Energy bounds for the spin-½ Heisenberg chain with bonds from the substitution A → AABB, B → A

An infinite chain has spins Sₙ of length ½ (ħ = 1). A bond of type A adds 0.25 Sₙ·Sₙ₊₁ to H, and one of type B adds Sₙ·Sₙ₊₁. The letters are those of the infinite word that A → AABB, B → A generates. Bound the ground-state energy per site, e.

Bounds are rounded outwards (lower ones down, upper ones up). Gaps come from the printed bounds.

The word begins AABBAABBAAAABBAABBAAAABB. The letter counts transform by [[2, 1], [2, 0]], with leading eigenvalue 1 + √3, so A and B have frequencies √3/3 and (3 − √3)/3. Counting longer words in the substituted ones gives theirs likewise. Share each term equally among the windows of three spins that hold it. H is the sum of the windows' operators, so e is at least the mean of their lowest levels.

bonds | frequency | operator | lowest level
AA | (−1 + √3)/2 | 0.125 S₁·S₂ + 0.125 S₂·S₃ | −0.125
AB | (3 − √3)/6 | 0.125 S₁·S₂ + 0.5 S₂·S₃ | −(5 + 2√13)/32 ≈ −0.3816
BA | (3 − √3)/6 | 0.5 S₁·S₂ + 0.125 S₂·S₃ | −(5 + 2√13)/32 ≈ −0.3816
BB | (3 − √3)/6 | 0.5 S₁·S₂ + 0.5 S₂·S₃ | −0.5

So e ≥ −0.3127.

On four spins equal shares give −0.3144. Shares may depend on the word, if they still add up along the chain. These optimized and rounded ones do better:

bonds | frequency | operator | lowest level
AAA | (−3 + 2√3)/3 | 0.1 S₁·S₂ + 0.1 S₂·S₃ + 0.05 S₃·S₄ | −(5 + 2√7)/80 ≈ −0.12864
AAB | (3 − √3)/6 | 0.1 S₁·S₂ + 0.2 S₂·S₃ + 0.1 S₃·S₄ | −0.2
ABB | (3 − √3)/6 | 0.5 S₂·S₃ + 0.4 S₃·S₄ | −(9 + 2√21)/40 ≈ −0.45413
BAA | (3 − √3)/6 | 0.1 S₁·S₂ + 0.1 S₂·S₃ + 0.05 S₃·S₄ | −(5 + 2√7)/80 ≈ −0.12864
BBA | (3 − √3)/6 | 0.4 S₁·S₂ + 0.5 S₂·S₃ + 0.05 S₃·S₄ | −(19 + 2√91)/80 ≈ −0.47598

So e ≥ −0.2860.

On five spins equal shares give −0.2912. These optimized and rounded ones do better:

bonds | frequency | operator | lowest level
AAAA | (−3 + 2√3)/6 | 0.05 S₁·S₂ + 0.1 S₂·S₃ + 0.05 S₃·S₄ + 0.05 S₄·S₅ | −0.1230
AAAB | (−3 + 2√3)/6 | 0.05 S₁·S₂ + 0.1 S₂·S₃ | −(3 + 2√3)/80 ≈ −0.0808
AABB | (3 − √3)/6 | 0.05 S₁·S₂ + 0.1 S₂·S₃ + 0.25 S₃·S₄ + 0.15 S₄·S₅ | −0.2627
ABBA | (3 − √3)/6 | 0.1 S₁·S₂ + 0.6 S₂·S₃ + 0.6 S₃·S₄ + 0.1 S₄·S₅ | −0.6713
BAAA | (−3 + 2√3)/6 | 0.05 S₃·S₄ + 0.05 S₄·S₅ | −0.05
BAAB | (2 − √3)/2 | 0 | 0
BBAA | (3 − √3)/6 | 0.15 S₁·S₂ + 0.25 S₂·S₃ + 0.1 S₃·S₄ + 0.05 S₄·S₅ | −0.2627

So e ≥ −0.2726.

From above, cut the chain into blocks in symmetrized ground states, so that cut bonds average to zero. For example, open blocks have ground energies −0.188 for A, −0.750 for B, −0.404 for AAA, −0.948 for AAB and −1.135 for ABB. Optimized cuts give e ≤ −0.212 for blocks of up to 2 spins, −0.254 for 4, −0.2570 for 6, −0.2581 for 8, −0.2598 for 10, −0.2599 for 12 and −0.2606 for 14. With up to six, the main blocks are BBA (54% of the spins) and BBAAA (46%). After 7 substitutions A and B become blocks of 1552 and 568 spins that tile the chain with the frequencies of A and B. On them, matrix-product states of bond dimension 16 have energies of at most −408.02 and −149.33, so the mean energy over the mean length gives e ≤ −0.2629.

In the optimized lower bounds below, each window may pass to the next any operator on their common spins, which can beat the shares printed above. A gap is the distance to −0.2629, as a fraction of |e| ≈ 0.2629.

spins | words | equal shares | gap | optimized | gap | time
3 | 4 | −0.3127 | 19% | −0.3127 | 19% | 0.2 s
4 | 5 | −0.3144 | 20% | −0.284 | 8.0% | 0.2 s
5 | 7 | −0.2912 | 11% | −0.2702 | 2.8% | 0.6 s
6 | 8 | −0.294 | 12% | −0.2693 | 2.4% | 0.9 s
7 | 9 | −0.283 | 7.6% | −0.2671 | 1.6% | 1 s
8 | 10 | −0.285 | 8.4% | −0.2670 | 1.6% | 5 s

Hence −0.2670 ≤ e ≤ −0.2629. The lower bound comes from the optimized windows of eight spins in this table, by a separate certificate that is not printed.